Four spins coupled to two boson modes

X and Z are Pauli matrices, a string is a product of them, and a₁ and a₂ annihilate bosons. Enclose the lowest eigenvalue E₀ of
  (a) H = −3X₁ − 3X₂ − 3X₃ − X₄ + 2a₁†a₁ + (a₁ + a₁†)(Z₁ + Z₂ + 2Z₃ + Z₄) + 4a₂†a₂ + (a₂ + a₂†)(2Z₃ + 2Z₄)
  (b) H = −X₁ − X₂ − 3X₃ − X₄ + 2a₁†a₁ + (a₁ + a₁†)(Z₁ + 2Z₂ + Z₃ + Z₄) + 4a₂†a₂ + (a₂ + a₂†)(Z₃ + Z₄)
  (c) H = −2X₁ − X₂ − 3X₃ − 2X₄ + 4a₁†a₁ + (a₁ + a₁†)(Z₁ + 2Z₂ + Z₃ + Z₄) + a₂†a₂ + (a₂ + a₂†)(2Z₃ + Z₄)

Bounds are rounded outwards (lower ones down, upper ones up). Percentages come from the rounded numbers as printed.

(a) A mode of frequency ω that couples to a spin operator Q has ωa†a + (a + a†)Q = ω(a + Q/ω)†(a + Q/ω) − Q²/ω. The first term is nonnegative, and is dropped. Here Q²/ω is
  (Z₁ + Z₂ + 2Z₃ + Z₄)²/2 = 7/2 + Z₁Z₂ + 2Z₁Z₃ + Z₁Z₄ + 2Z₂Z₃ + Z₂Z₄ + 2Z₃Z₄, for a₁
  (2Z₃ + 2Z₄)²/4 = 2 + 2Z₃Z₄, for a₂
so H ≥ −11/2 + K, with K = −3X₁ − 3X₂ − 3X₃ − X₄ − Z₁Z₂ − 2Z₁Z₃ − Z₁Z₄ − 2Z₂Z₃ − Z₂Z₄ − 4Z₃Z₄. On any set of mutually anticommuting strings P, Σ⟨P⟩² ≤ 1, because the operator Σ⟨P⟩P has the mean Σ⟨P⟩² and squares to that same number. These inequalities can be added with weights. The weighted sets
  1 × {X₁, Z₁Z₂}
  1 × {X₂, Z₁Z₂}
  4 × {X₁, Z₁Z₃}
  4 × {X₂, Z₂Z₃}
  1 × {X₁, Z₁Z₄}
  1 × {X₄, Z₁Z₄}
  2 × {X₂, Z₂Z₄}
  7 × {X₃, Z₃Z₄}
  1 × {X₄, Z₃Z₄}
add up to 6⟨X₁⟩² + 7⟨X₂⟩² + 7⟨X₃⟩² + 2⟨X₄⟩² + 2⟨Z₁Z₂⟩² + 4⟨Z₁Z₃⟩² + 2⟨Z₁Z₄⟩² + 4⟨Z₂Z₃⟩² + 2⟨Z₂Z₄⟩² + 8⟨Z₃Z₄⟩² ≤ 22. By Cauchy–Schwarz, with each squared coupling divided by its coefficient in that sum,
  ⟨K⟩² ≤ 22·(9/6 + 9/7 + 9/7 + 1/2 + 1/2 + 4/4 + 1/2 + 4/4 + 1/2 + 16/8) = 1551/7,
so E₀ ≥ −20.3853.

For an upper bound, give the spins (⟨Z⟩, ⟨X⟩) = (0.8, 0.6), (0.8, 0.6), (0.96, 0.28), (1, 0), so that ⟨Q⟩ is 4.52 for a₁ and 3.92 for a₂. A coherent state with a = −⟨Q⟩/ω adds −⟨Q⟩²/ω, and ⟨H⟩ = −3·0.6 − 3·0.6 − 3·0.28 − 0.5·20.4304 − 0.25·15.3664 = −18.4968.

Hence −20.3853 ≤ E₀ ≤ −18.4968, a gap of 10% of the trial energy's depth below the mean over all spin states with no bosons (at 0).

(b) Here Q²/ω is
  (Z₁ + 2Z₂ + Z₃ + Z₄)²/2 = 7/2 + 2Z₁Z₂ + Z₁Z₃ + Z₁Z₄ + 2Z₂Z₃ + 2Z₂Z₄ + Z₃Z₄, for a₁
  (Z₃ + Z₄)²/4 = 1/2 + (1/2)Z₃Z₄, for a₂
so H ≥ −4 + K, with K = −X₁ − X₂ − 3X₃ − X₄ − 2Z₁Z₂ − Z₁Z₃ − Z₁Z₄ − 2Z₂Z₃ − 2Z₂Z₄ − (3/2)Z₃Z₄. The weighted sets
  3 × {X₁, Z₁Z₂}
  1 × {X₂, Z₁Z₂}
  2 × {X₃, Z₁Z₃}
  4 × {X₃, Z₂Z₃}
  2 × {X₄, Z₁Z₄}
  3 × {X₂, Z₂Z₄}
  1 × {X₄, Z₂Z₄}
  3 × {X₃, Z₃Z₄}
add up to 3⟨X₁⟩² + 4⟨X₂⟩² + 9⟨X₃⟩² + 3⟨X₄⟩² + 4⟨Z₁Z₂⟩² + 2⟨Z₁Z₃⟩² + 2⟨Z₁Z₄⟩² + 4⟨Z₂Z₃⟩² + 4⟨Z₂Z₄⟩² + 3⟨Z₃Z₄⟩² ≤ 19. By Cauchy–Schwarz,
  ⟨K⟩² ≤ 19·(1/3 + 1/4 + 9/9 + 1/3 + 4/4 + 1/2 + 1/2 + 4/4 + 4/4 + (9/4)/3) = 380/3,
so E₀ ≥ −15.2547.

For an upper bound, give the spins (⟨Z⟩, ⟨X⟩) = (0.96, 0.28), (1, 0), (0.8, 0.6), (0.96, 0.28), so that ⟨Q⟩ is 4.72 for a₁ and 1.76 for a₂. Then ⟨H⟩ = −0.28 − 3·0.6 − 0.28 − 0.5·22.2784 − 0.25·3.0976 = −14.2736.

Hence −15.2547 ≤ E₀ ≤ −14.2736, a gap of 6.9% of the trial energy's depth below the mean over all spin states with no bosons (at 0).

(c) Here Q²/ω is
  (Z₁ + 2Z₂ + Z₃ + Z₄)²/4 = 7/4 + Z₁Z₂ + (1/2)Z₁Z₃ + (1/2)Z₁Z₄ + Z₂Z₃ + Z₂Z₄ + (1/2)Z₃Z₄, for a₁
  (2Z₃ + Z₄)²/1 = 5 + 4Z₃Z₄, for a₂
so H ≥ −27/4 + K, with K = −2X₁ − X₂ − 3X₃ − 2X₄ − Z₁Z₂ − (1/2)Z₁Z₃ − (1/2)Z₁Z₄ − Z₂Z₃ − Z₂Z₄ − (9/2)Z₃Z₄. The weighted sets
  2 × {X₁, Z₁Z₂}
  1 × {X₁, Z₁Z₃}
  2 × {X₂, Z₂Z₃}
  1 × {X₁, Z₁Z₄}
  2 × {X₄, Z₂Z₄}
  6 × {X₃, Z₃Z₄}
  2 × {X₄, Z₃Z₄}
add up to 4⟨X₁⟩² + 2⟨X₂⟩² + 6⟨X₃⟩² + 4⟨X₄⟩² + 2⟨Z₁Z₂⟩² + ⟨Z₁Z₃⟩² + ⟨Z₁Z₄⟩² + 2⟨Z₂Z₃⟩² + 2⟨Z₂Z₄⟩² + 8⟨Z₃Z₄⟩² ≤ 16. By Cauchy–Schwarz,
  ⟨K⟩² ≤ 16·(4/4 + 1/2 + 9/6 + 4/4 + 1/2 + (1/4)/1 + (1/4)/1 + 1/2 + 1/2 + (81/4)/8) = 273/2,
so E₀ ≥ −27/4 − √546/2 ≥ −18.4334.

For an upper bound, give the spins (⟨Z⟩, ⟨X⟩) = (−0.8, 0.6), (−0.96, 0.28), (−0.96, 0.28), (−0.96, 0.28), so that ⟨Q⟩ is −4.64 for a₁ and −2.88 for a₂. Then ⟨H⟩ = −2·0.6 − 0.28 − 3·0.28 − 2·0.28 − 0.25·21.5296 − 8.2944 = −16.5568.

Hence −18.4334 ≤ E₀ ≤ −16.5568, a gap of 11% of the trial energy's depth below the mean over all spin states with no bosons (at 0).